Freezing one spin at a time: a lower bound for a 12-site piece of the triangular lattice in the attractive Hubbard model

The sites, with one orbital each, lie on a triangular grid:

   1
 2   3       4   5   6
       7   8       9
        10  11  12

The 16 nearest-neighbour bonds are 1–2–3, 4–5–6, 7–8, 10–11–12, 1–3, 3–7, 4–8, 5–9, 6–9, 7–10, 8–10, 8–11 and 9–12. The Hamiltonian is H = −t Σ hᵢⱼ + U Σ nᵢ↑nᵢ↓, where hᵢⱼ = Σσ (c†ᵢσ cⱼσ + h.c.) hops along a bond. Here t = −1 and U = −2, so energies are in units of |t|.

We bound E₀, the lowest energy of this finite lattice model with 14 electrons, from below using only 12×12 matrices.

Bounds are rounded outwards (lower ones down, upper ones up), unless marked “about”. Gaps and percentages come from the printed numbers.

The one-electron levels are −2.1934, −1.6622, −1.5469, −1 (three times), −0.2503, 0.4055, 1.0506, 2, 2.2831 and 2.9137, so 14 free electrons close a shell below a gap of 0.6558. Minimizing the one-body part and the interaction separately gives about −31.31. From above, the best determinant found gives −25.701 and a Lanczos vector of spin 0 over 627,264 determinants gives E₀ ≤ −26.332, a correlation energy of 0.631.

Every multiplet has a state with seven electrons of each spin. Write H = H↑ + H↓, where H↑ has the up spins' one-body terms and half of the interaction. The down electrons don't move in H↑ (a Falicov–Kimball model), so its minimum is found by freezing them on seven sites, lowering those by 1, and filling the lowest seven levels. H↓ has the same minimum. There are 792 patterns, in 582 symmetry classes, and all were bounded in interval arithmetic in 0.02 s. These are the lowest eight and the highest two. A bond is cut if just one of its ends holds a frozen electron.

frozen on | equivalent patterns | bonds cut | moving electrons there | energy ≥
{1, 3, 5, 6, 8, 10, 12} | 2 | 13 | 5.14 | −13.3998
{1, 2, 5, 6, 8, 10, 12} | 1 | 12 | 5.09 | −13.3816
{1, 3, 6, 8, 9, 10, 12} | 2 | 11 | 5.02 | −13.3316
{1, 2, 5, 7, 8, 9, 11} | 1 | 12 | 5.13 | −13.3291
{1, 2, 3, 5, 6, 8, 10} | 1 | 9 | 4.89 | −13.3289
{1, 2, 3, 6, 8, 10, 12} | 1 | 10 | 4.94 | −13.3281
{1, 3, 5, 6, 8, 10, 11} | 2 | 10 | 4.98 | −13.3278
{1, 2, 5, 6, 8, 10, 11} | 1 | 9 | 4.96 | −13.3254
{4, 5, 6, 7, 9, 11, 12} | 1 | 6 | 4.25 | −12.6416
{4, 5, 7, 8, 9, 11, 12} | 1 | 6 | 4.19 | −12.6211

With {1, 3, 5, 6, 8, 10, 12} frozen, the filled levels are −2.739, −2.392, −2.218, −2, −1.689, −1.414 and −0.947, and the next is 0.221. No pattern cuts more than its 13 bonds. Before rounding, the filled levels add up to the table's first energy, so E₀ ≥ 2×(−13.3998) = −26.7996. That closes 91% of the distance from −31.31 to the upper bound and leaves 74% of the correlation energy.

Nothing yet makes the frozen and the moving electrons share one density, as the two spins do at Sᶻ = 0 in any multiplet. Adding Σ wᵢ(nᵢ↑ − nᵢ↓) to H↑ and subtracting it from H↓ leaves H unchanged, and keeps the halves mirror images. A moving electron now pays wᵢ and a frozen one −wᵢ. The table gives mean densities per spin and site for the pattern above, each rounded on its own, and tuned values of w, with w₁ = 0.

equivalent sites | frozen | moving | trial state | w
1, 2 | 1/2 | 0.60 | 0.66 | 0
3 | 1 | 0.71 | 0.63 | 0.05
4 | 0 | 0.27 | 0.31 | 0.28
5 | 1 | 0.70 | 0.62 | 0.05
6 | 1 | 0.78 | 0.65 | 0.12
7 | 0 | 0.32 | 0.48 | 0.25
8 | 1 | 0.70 | 0.65 | 0
9 | 0 | 0.44 | 0.59 | 0.08
10 | 1 | 0.77 | 0.70 | 0.02
11 | 0 | 0.37 | 0.55 | 0.14
12 | 1 | 0.73 | 0.50 | 0.19

lowest patterns now | bonds cut | filled levels' sum ≥ | Σw over the pattern | energy ≥
{1, 2, 5, 7, 8, 9, 11} | 12 | −12.7566 | 0.52 | −13.2766
{1, 3, 6, 7, 9, 10, 11} | 9 | −12.6163 | 0.66 | −13.2763
{1, 3, 4, 6, 10, 11, 12} | 11 | −12.4758 | 0.8 | −13.2758
{1, 3, 5, 6, 8, 10, 12} | 13 | −12.8454 | 0.43 | −13.2754
{1, 4, 6, 7, 9, 10, 11} | 12 | −12.3851 | 0.89 | −13.2751
{1, 2, 5, 7, 9, 10, 11} | 11 | −12.7351 | 0.54 | −13.2751

So E₀ ≥ 2×(−13.2766) = −26.5532, and the gap shrinks by 53%, to 35% of the correlation energy. For other U and electron numbers N the same steps give:

U | N | a lowest pattern at w = 0 | bonds cut | E₀ ≥ | with tuned w | E₀ ≤ (determinant)
−4 | 14 | {1, 3, 5, 6, 8, 10, 12} | 13 | −37.706 | −37.348 | −34.980
0.5 | 14 | {3, 4, 5, 7, 9, 11, 12} | 9 | −15.456 | −15.300 | −15.230
2 | 14 | {1, 4, 5, 7, 9, 11, 12} | 10 | −10.276 | −9.897 | −9.031
4 | 14 | {1, 3, 4, 5, 7, 9, 11} | 11 | −4.264 | −3.797 | −1.400
8 | 14 | {1, 3, 4, 7, 8, 9, 11} | 10 | 5.930 | 6.474 | 9.780
16 | 14 | {3, 4, 5, 7, 8, 9, 11} | 9 | 23.599 | 24.100 | 27.279
−2 | 8 | {5, 8, 9, 10} | 9 | −17.433 | −17.213 | −16.336
−2 | 10 | {3, 5, 8, 9, 10} | 12 | −21.168 | −20.708 | −19.920
−2 | 12 | {1, 3, 5, 8, 9, 10} | 12 | −24.508 | −24.017 | −23.276
−2 | 16 | {1, 2, 4, 6, 7, 9, 10, 11} | 12 | −28.297 | −27.997 | −27.316
−2 | 18 | {1, 2, 4, 5, 6, 7, 10, 11, 12} | 10 | −28.837 | −28.533 | −28.100
−2 | 20 | {1, 2, 3, 4, 5, 6, 7, 10, 11, 12} | 7 | −27.804 | −27.593 | −27.304